How strongly is ²⁷Al⁺–⁴⁰Ar bound?

Let ρ = r/(3.2 Å) > 0 be the scaled separation in ²⁷Al⁺–⁴⁰Ar, and u = 1/ρ. At rotational quantum number J, in cm⁻¹,

H = −B d²/dρ² + BJ(J + 1)u² + V, B = 0.1022, V = −1146u⁴ + 2416u⁶ − 11517u⁸ + 16402u¹⁰ − 8819u¹² + 1676u¹⁴.

B belongs to the reduced mass 16.11 daltons. V was fitted to counterpoise-corrected CCSD(T) energies in a diffuse triple-zeta basis from 2.5 to 7.1 Å (rms error 0.3% of the depth), so its coefficients are not the true long-range constants. The rounded numbers define H, whose continuum starts at 0.

Bound the lowest energy E at J = 0, and find the highest J at which H has a negative eigenvalue. All claims are about this model, not about experiment.

Bounds, including the tabulated min U and any figure marked "at least" or "at most", are rounded outwards (lower ones down, upper ones up). The percentages below come from the printed numbers.

V is lowest at u = 1.0173 (r = 3.145 Å), so E ≥ −993.02. The harmonic quantum there is 87.10. For any W(u), H = B(−d/dρ + W)(d/dρ + W) + U at J = 0, with U = V − 0.1022(W² + u² dW/du), so E ≥ min U. The wall 1676u¹⁴ keeps U bounded below only if W has degree at most 7, with a top coefficient of at most 129 in size. With a constant and one power, the bounds and their slack (the distance to the best upper bound below, −950.0591) are:

W | min U | slack/zero-point energy (43.0)
98 − 97u | −983 | 77%
97 − 95u² | −973 | 53%
97 − 94u³ | −963 | 30%
85 − 80.3u⁴ | −957.9 | 18%
58 − 53.8u⁵ | −964 | 32%
40 − 36.6u⁶ | −969 | 44%
28 − 25u⁷ | −973 | 53%

The best of these has U ≈ −738.395 + 249.132u⁴ + 32.827u⁵ + 2416.000u⁶ − 12175.995u⁸ + 16402.000u¹⁰ − 8819.000u¹² + 1676.000u¹⁴, with minima −738.39 at u = 0, −957.83 at u = 1.01 and −947.75 at u = 1.33. Each row below adds the power for which the search found the highest bound (the time is for its last solution alone):

added | W | min U | slack | time
u⁷ | 96.653 − 98.9u⁴ + 6.6u⁷ | −954.9 | 11% | 500 ms
u | 19.4335 + 147.7024u − 197.53665u⁴ + 35.3084u⁷ | −950.0634 | 0.010% | 500 ms

From above, ρ^407 exp(−411.5ρ) has ⟨uⁿ⟩ = 823ⁿ(814 − n)!/814!. Its kinetic energy is 21.2863 and ⟨V⟩ = −1206.4022 + 2628.8788 − 13017.5058 + 19353.2527 − 10917.0319 + 2187.5200, so E ≤ −950.002. With the same exponential, Ritz's method gives −950.0585 with ρ^406 to ρ^409 and −950.0591 with ρ^404 to ρ^413. The dissociation energy of ²⁷Al⁺–⁴⁰Ar thus lies in [950.0591, 950.0634] cm⁻¹, at least 95.6% of the well's depth. The harmonic level, min V plus half the quantum or −949.47, is too high by at least 0.58.

Rotation unbinds the pair once 0.1022J(J + 1) + U/u² ≥ 0 everywhere. With W = 0, V/u² ≥ −1026.03, which rules out J ≥ 100. With W = 78u − 93u⁴,

U/u² ≈ −629.756 − 1146.000u² + 1520.736u³ + 2416.000u⁴ − 12400.928u⁶ + 16402.000u⁸ − 8819.000u¹⁰ + 1676.000u¹² ≥ −1002.323,

and 0.1022·99·100 = 1011.78 rules out J ≥ 99. At J = 98, 60 powers of ρ give an energy of at most −2.13. So the last bound rotational level of ²⁷Al⁺–⁴⁰Ar has J = 98.

Gaps and ratios use the printed bounds unless stated. Intermediate decimals and uncertified values are each rounded from full precision, but the harmonic level uses the printed min V and quantum. The final lower bound is that of the W with 4 adjustable terms.